Ising model on the cubic lattice of linked octahedra, with J₁, J₂, J₃, J₅ and J₆

The infinite cubic lattice of linked octahedra consists of the integer points (x, y, z) with exactly two coordinates divisible by 3, with metric R² = x² + y² + z². Each site has a spin σ = ±1, and H = Σ J σᵢσⱼ, counting each pair once, with couplings labelled by symmetry class.

class | R² | example | pairs per site
1 | 1 | (1,0,0) to (2,0,0) | 1/2
2 | 2 | (1,0,0) to (0,1,0) | 2
3 | 4 | (−1,0,0) to (1,0,0) | 1/2
5 | 8 | (2,0,0) to (0,2,0) | 2
6 | 9 | (0,1,0) to (3,1,0) | 2

Bound the ground-state energy per site, E₀, for (J₁, J₂, J₃, J₅, J₆) = (6, 2, −1, −1, −1), (−5, 3, 1, 1, 1), (−6, −2, 5, 2, −4) and (−6, 3, −1, 1, 1).

With spatial averages C = ⟨σᵢσⱼ⟩, the energy per site is E = (1/2)J₁C₁ + 2J₂C₂ + (1/2)J₃C₃ + 2J₅C₅ + 2J₆C₆. An inequality that holds in every state of a small cluster can be averaged over all the cluster's symmetry images. That makes it a linear constraint on these moments in any configuration, periodic or not. Below, a, b, c, … are the values on a cluster's sites, in order, and brackets give the classes of their pairs. Each step adds a constraint that the last optimum violates, and minimizes E again. The steps were picked from a wider search, with the final certificate known.

For (6, 2, −1, −1, −1), E = 3C₁ + 4C₂ − (1/2)C₃ − 2C₅ − 2C₆. Term by term, E ≥ −23/2 at the moments (C₁, C₂, C₃, C₅, C₆) = (−1, −1, 1, 1, 1).
On the equilateral triangle a (1,0,0), b (0,1,0), c (0,0,1) [all pairs in class 2], ⟨(a+b+c)²⟩ = 3 + 6C₂ ≥ 1, as the sum is odd, so L₁ = 1 + 3C₂ ≥ 0. It was −2 at the last optimum; now linear programming gives E ≥ −53/6 at (−1, −1/3, 1, 1, 1).
On the 4-site cluster a (2,0,0), b (0,2,0), c (0,1,0), d (1,0,0) [bc, da in class 1; cd in 2; ab in 5], one of a = b, b ≠ c, c ≠ d, d ≠ a must fail. Their failure rates obey (1 − C₅)/2 + 2(1 + C₁)/2 + (1 + C₂)/2 ≥ 1, or L₂ = 2 + 2C₁ + C₂ − C₅ ≥ 0. It was −4/3; now E ≥ −41/6 at (−1/3, −1/3, 1, 1, 1).
On a (1,0,0), b (1,3,0), c (3,1,0), d (0,1,0) [da in 2; bc in 5; ab, cd in 6], one of a = b, b = c, c = d, d ≠ a must fail. Their failure rates obey 2(1 − C₆)/2 + (1 − C₅)/2 + (1 + C₂)/2 ≥ 1, or L₃ = 2 + C₂ − C₅ − 2C₆ ≥ 0. It was −4/3; now E ≥ −37/6 at (−1, −1/3, 1, −1/3, 1).
On a (3,1,0), b (0,1,0), c (1,0,0), d (2,0,0) [cd in 1; bc, da in 2; ab in 6], one of a = b, b ≠ c, c ≠ d, d ≠ a must fail. Their failure rates obey (1 − C₆)/2 + 2(1 + C₂)/2 + (1 + C₁)/2 ≥ 1, or L₄ = 2 + C₁ + 2C₂ − C₆ ≥ 0. It was −2/3; now E ≥ −35/6 at (−2/3, −1/3, 1, 1/3, 2/3).
The certificate is E + 35/6 = (1/3)L₁ + (5/4)L₂ + (3/4)L₃ + (1/2)L₄ + (1/2)(1 − C₃), in which no term is negative. From above, a search of periodic cells suggests σ = −1 only at (0,0,−1), (3,0,−1), (0,3,−1), (3,3,−1), (0,−1,0), (3,−1,0), (0,1,0), (3,1,0), (−1,3,0), (1,3,0), (0,0,1), (3,0,1), (0,3,1), (3,3,1), (0,−1,3), (3,−1,3), (2,0,3), (4,0,3), (0,1,3), (3,1,3), (−1,3,3), (1,3,3), (2,3,3), (4,3,3), with periods (6,0,0), (0,6,0), (0,0,6) (48-site cell). Per cell 20 of 24, 64 of 96, 0 of 24, 32 of 96 and 16 of 96 pairs are antiparallel, which matches the optimum, so E₀ = −35/6.
Relative to the ordering energy (a uniformly random configuration’s energy minus this one’s), 35/6, the gap went 97%, 51%, 17%, 5.7%, 0, and dropping one constraint reopens it to 11% (L₁), 29% (L₂), 17% (L₃) or 5.7% (L₄). For general couplings the multipliers are (4J₂ + 4J₆ − J₁ − 4J₅)/6 on L₁, (J₁ − 8J₅ + 4J₆)/8 on L₂, (−J₁ − 8J₅ − 4J₆)/8 on L₃, (J₁ + 8J₅ − 4J₆)/4 on L₄ and −J₃/2 on (1 − C₃). Varying J₅ alone, the proof holds for −5/4 ≤ J₅ ≤ −1/2.

For (−5, 3, 1, 1, 1), E = −(5/2)C₁ + 6C₂ + (1/2)C₃ + 2C₅ + 2C₆. With L₁ to L₄, E ≥ −9 at (1, −1/3, −1, −1, −1).
On (2,0,0), (0,2,0), (0,0,2) [all pairs in class 5], (a+b+c)² ≥ 1 gives L₅ = 1 + 3C₅ ≥ 0. It was −2; now E ≥ −23/3 at (1, −1/3, −1, −1/3, −1).
On (−1,0,0), (1,0,0), (0,1,0) [ac, bc in 2; ab in 3], (a+b+c)² ≥ 1 gives L₆ = 1 + 2C₂ + C₃ ≥ 0. It was −2/3; now E ≥ −22/3 at (1, −1/3, −1/3, −1/3, −1).
On a (1,0,0), b (2,0,0), c (3,1,0), d (0,1,0) [ab in 1; bc, da in 2; cd in 6], one of a = b, b ≠ c, c ≠ d, d ≠ a must fail. Their failure rates obey (1 − C₁)/2 + 2(1 + C₂)/2 + (1 + C₆)/2 ≥ 1, or L₇ = 2 − C₁ + 2C₂ + C₆ ≥ 0. It was −2/3; now E ≥ −6 at (1, −1/3, −1/3, −1/3, −1/3).
On a (0,−1,0), b (−1,0,0), c (1,0,0), d (0,1,0), e (0,0,1) [ab, ac, ae, bd, be, cd, ce, de in 2; ad, bc in 3], ⟨(a+b+c+d+e)²⟩ = 5 + 16C₂ + 4C₃ ≥ 1, so L₈ = 1 + 4C₂ + C₃ ≥ 0. It was −2/3; now E ≥ −17/3 at (1, −1/3, 1/3, −1/3, −1/3).
The certificate is E + 17/3 = (2/3)L₅ + 2L₇ + (1/2)L₈ + (1/2)(1 − C₁). Take σ = −1 only at (0,0,−1), (0,1,0), (0,2,0), (−1,3,0), (1,3,0), (2,3,0), (0,0,1), (0,0,2), (0,−1,3), (1,3,3), (0,4,3), (0,0,4), with periods (3,0,3), (3,0,−3), (0,6,0) (24-site cell). Per cell 0 of 12, 32 of 48, 4 of 12, 32 of 48 and 32 of 48 pairs are antiparallel, which matches the optimum, so E₀ = −17/3.
Relative to the ordering energy, 17/3, the gap went 59%, 35%, 29%, 5.9%, 0, and dropping one constraint reopens it to 24% (L₅), 24% (L₇) or 5.9% (L₈). The simpler choice of σ = −1 only where x + y − z ≡ 1, 2 mod 6 (12-site cell) has moments (1, 0, −1, 0, −1), so the certificate's nonzero term is L₅ = 1, and it lies (2/3)·1 = 2/3 above the lower bound.

For (−6, −2, 5, 2, −4), E = −3C₁ − 4C₂ + (5/2)C₃ + 4C₅ − 8C₆. With L₁ to L₈, E ≥ −113/6 at (1, 1, −1, −1/3, 1).
On the sites of L₆, (a+b−c)² ≥ 1 gives L₉ = 1 − 2C₂ + C₃ ≥ 0. It was −2; now E ≥ −89/6 at (1, 0, −1, −1/3, 1).
On a (1,3,0), b (1,0,0), c (0,1,0), d (3,1,0) [bc in 2; da in 5; ab, cd in 6], one of a = b, b = c, c = d, d ≠ a must fail. Their failure rates obey 2(1 − C₆)/2 + (1 − C₂)/2 + (1 + C₅)/2 ≥ 1, or L₁₀ = 2 − C₂ + C₅ − 2C₆ ≥ 0. It was −1/3; now E ≥ −27/2 at (1, 0, −1, −1/3, 5/6).
The certificate is E + 27/2 = 4L₁₀ + 3(1 − C₁) + (5/2)(1 + C₃). Take σ = −1 only at (1,0,0), (2,0,0), (0,1,0), (3,1,0), (0,2,0), (3,2,0), (1,3,0), (2,3,0), (0,0,1), (3,0,1), (0,3,1), (3,3,1), (0,0,2), (3,0,2), (0,3,2), (3,3,2), (1,0,3), (2,0,3), (0,1,3), (3,1,3), (0,2,3), (3,2,3), (1,3,3), (2,3,3), with periods (6,0,0), (0,6,0), (0,0,6) (48-site cell). Per cell 0 of 24, 48 of 96, 24 of 24, 48 of 96 and 0 of 96 pairs are antiparallel, and the moments are (1, 0, −1, 0, 1), so E₀ = −27/2.
Relative to the ordering energy, 27/2, the gap went 40%, 9.9%, 0, and dropping one constraint reopens it to 9.9% (L₁₀). The simpler choice of σ = −1 only at (0,1,0), (0,2,0), (0,0,1), (0,3,1), (0,0,2), (0,3,2), (0,1,3), (0,2,3), with periods (3,0,0), (0,6,0), (0,0,6) (24-site cell) has moments (1, 0, −1/3, 0, 1), so the certificate's nonzero term is 1 + C₃ = 2/3, and it lies (5/2)·(2/3) = 5/3 above the lower bound.

For (−6, 3, −1, 1, 1), E = −3C₁ + 6C₂ − (1/2)C₃ + 2C₅ + 2C₆. With L₁ to L₁₀, E ≥ −41/6 at (1, −1/3, 1, −1/3, −1/3).
The certificate is E + 41/6 = (2/3)L₁ + (2/3)L₅ + 2L₇ + (1 − C₁) + (1/2)(1 − C₃). Take σ = −1 only at (0,0,−1), (3,−1,0), (−1,0,0), (1,0,0), (2,0,0), (4,0,0), (3,1,0), (3,2,0), (0,0,1), (0,0,2), (3,1,3), (0,0,4), with periods (0,3,3), (0,3,−3), (6,0,0) (24-site cell). Per cell 0 of 12, 32 of 48, 0 of 12, 32 of 48 and 32 of 48 pairs are antiparallel, which matches the optimum, so E₀ = −41/6.
Relative to the ordering energy, 41/6, dropping one constraint reopens the gap to 4.9% (L₁), 20% (L₅) or 20% (L₇). As C₆ = −1/3 − (2/3)L₁ + L₇ − (1 − C₁), any configuration within ε of E₀ has −1/3 − ε ≤ C₆ ≤ −1/3 + (1/2)ε.

The searches whose results were kept took 0.9 s.